Certifying the spin gap of an octagonal bipyramid in the Hubbard model

The 10 sites have one orbital each, and the 24 bonds are 1–2–…–9, 1–8, 1–9, 1–10, 2–9, 2–10, 3–9, 3–10, 4–9, 4–10, 5–9, 5–10, 6–9, 6–10, 7–9, 7–10 and 8–10. The Hamiltonian is H = −t Σ hᵢⱼ + U Σ nᵢ↑nᵢ↓, where hᵢⱼ = Σσ (c†ᵢσ cⱼσ + h.c.) hops along a bond. Here t = 1 and U = 3, so energies are in units of t.

For six electrons in this finite lattice model, E(S) is the lowest energy with total spin S. Which spin lies lowest, and by how much?

Bounds are rounded outwards (lower ones down, upper ones up). Gaps and percentages come from the rounded numbers.

The one-electron levels are −5.123, −1.414 (twice), 0 (three times), 1.414 (twice), 2 and 3.123, so six free electrons close a shell below a gap of 1.414.

S | multiplets | free electrons | E(S) ≤ (numerical eigenvector)
0 | 4,950 | −15.90 | −13.775
1 | 6,930 | −14.49 | −12.681
2 | 2,310 | −13.07 | −12.014
3 | 210 | −7.95 | −7.951

The trial states suggest Δ = E(1) − E(0) ≈ 1.094, but a positive lower bound on Δ needs a lower bound on E(1) above −13.775. We minimize ⟨H⟩ over moments for which ⟨A†B⟩ is a positive semidefinite matrix, and verify the dual solution in interval arithmetic. The sector enters as ⟨A†Z⟩ = 0 for Z = Σnᵢ − 6 and the total Sᶻ − S and S⁺, which annihilate a multiplet's top state. Moments are averaged over the 32 permutations of the sites that preserve H. Rung 0 draws A and B from 1, cᵢσ, nᵢ, nᵢ↑nᵢ↓, cᵢ↑cᵢ↓ and the spins Sᵢ, and each later rung adds a family, all together with adjoints, spin-rotated images and i ↔ j.

rung | added | moments | seconds | E(0) ≥ | E(1) ≥ | Δ ≥ | Δ ≤
0 | – | 41 and 69 | 0.1 | −15.904 | −14.489 | −0.714 | 3.223
1 | nᵢ↓cᵢ↑ on the 10 sites | 54 and 95 | 0.1 | −14.293 | −13.747 | 0.028 | 1.612
2 | Sᶻᵢcⱼ↑ + S⁻ᵢcⱼ↓ on the 24 bonds | 138 and 272 | 0.6 | −14.003 | −13.246 | 0.529 | 1.322
3 | Sᶻᵢcₖ↑ + S⁻ᵢcₖ↓ on the 21 pairs i, k two bonds apart | 277 and 591 | 2.6 | −13.852 | −13.090 | 0.685 | 1.171
4 | c†ⱼ↓cᵢ↑cᵢ↓ on the 24 bonds | 435 and 939 | 5.6 | −13.849 | −13.079 | 0.696 | 1.168
5 | c†ᵢσ cⱼσ′ and cᵢσ cⱼσ′ on the 24 bonds | 489 and 1079 | 6.4 | −13.840 | −13.050 | 0.725 | 1.159
6 | nᵢcⱼ↑ on the 24 bonds | 694 and 1500 | 20 | −13.830 | −13.021 | 0.754 | 1.149

Rung 1 is the first to prove Δ > 0, and the last bracket is 36% as wide as the expected gap. For the other spins, rung 1 without the condition on S⁺ gives E(S) ≥ −12.178 for all S ≥ 2. So the ground state is a singlet, and these bounds put every other spin at least 0.754 higher. The differences of each rung's two lower bounds, 0.546, 0.757, 0.762, 0.770, 0.790 and 0.809 from rung 1 on, are only estimates. At rung 6, a rotation-invariant mixture with only ⟨S²⟩ ≥ 2 has 694 moments and gives E(1) ≥ −13.524, a loss of 0.503. Keeping Sᶻ = 1 but dropping the condition on S⁺ gives −13.025, a loss of 0.004.

Some uncertified moments at rung 6, beside the symmetry-averaged trial states', are:

moment | S = 0, optimum | S = 0, trial | S = 1, optimum | S = 1, trial
⟨Sᶻ₁⟩ | 0.000 | 0.000 | 0.124 | 0.127
⟨Sᶻ₉⟩ | 0.000 | 0.000 | 0.006 | −0.008
⟨h₁₂⟩ | 0.949 | 0.955 | 0.802 | 0.785
⟨h₁₉⟩ | 0.482 | 0.482 | 0.480 | 0.481
electrons per orbital at −1.414 | 1.887 | 1.910 | 1.456 | 1.444
electrons per orbital at 0.000 | 0.056 | 0.038 | 0.352 | 0.342
electrons per orbital at 1.414 | 0.026 | 0.025 | 0.021 | 0.034
electrons per orbital at 2.000 | 0.028 | 0.036 | 0.018 | 0.042

For other values of U the first rungs give these lower bounds on Δ.

U | E(0) ≤ | E(1) ≤ | difference | rung 1 | rung 2 | rung 3 | rung 4 | rung 5 | rung 6
−8 | −29.883 | −25.129 | 4.754 | 2.432 | 2.622 | 3.136 | 3.269 | 3.593 | 3.870
−2 | −18.148 | −16.414 | 1.734 | 0.905 | 0.998 | 1.175 | 1.216 | 1.315 | 1.400
1 | −15.054 | −13.761 | 1.293 | 0.883 | 1.059 | 1.122 | 1.126 | 1.147 | 1.164
2 | −14.353 | −13.164 | 1.189 | 0.419 | 0.767 | 0.881 | 0.889 | 0.915 | 0.940
4 | −13.297 | −12.287 | 1.010 | −0.298 | 0.335 | 0.526 | 0.538 | 0.570 | 0.605
8 | −12.051 | −11.260 | 0.791 | −1.076 | −0.148 | 0.138 | 0.157 | 0.194 | 0.246
16 | −10.964 | −10.344 | 0.620 | −1.595 | −0.531 | −0.153 | −0.123 | −0.090 | −0.027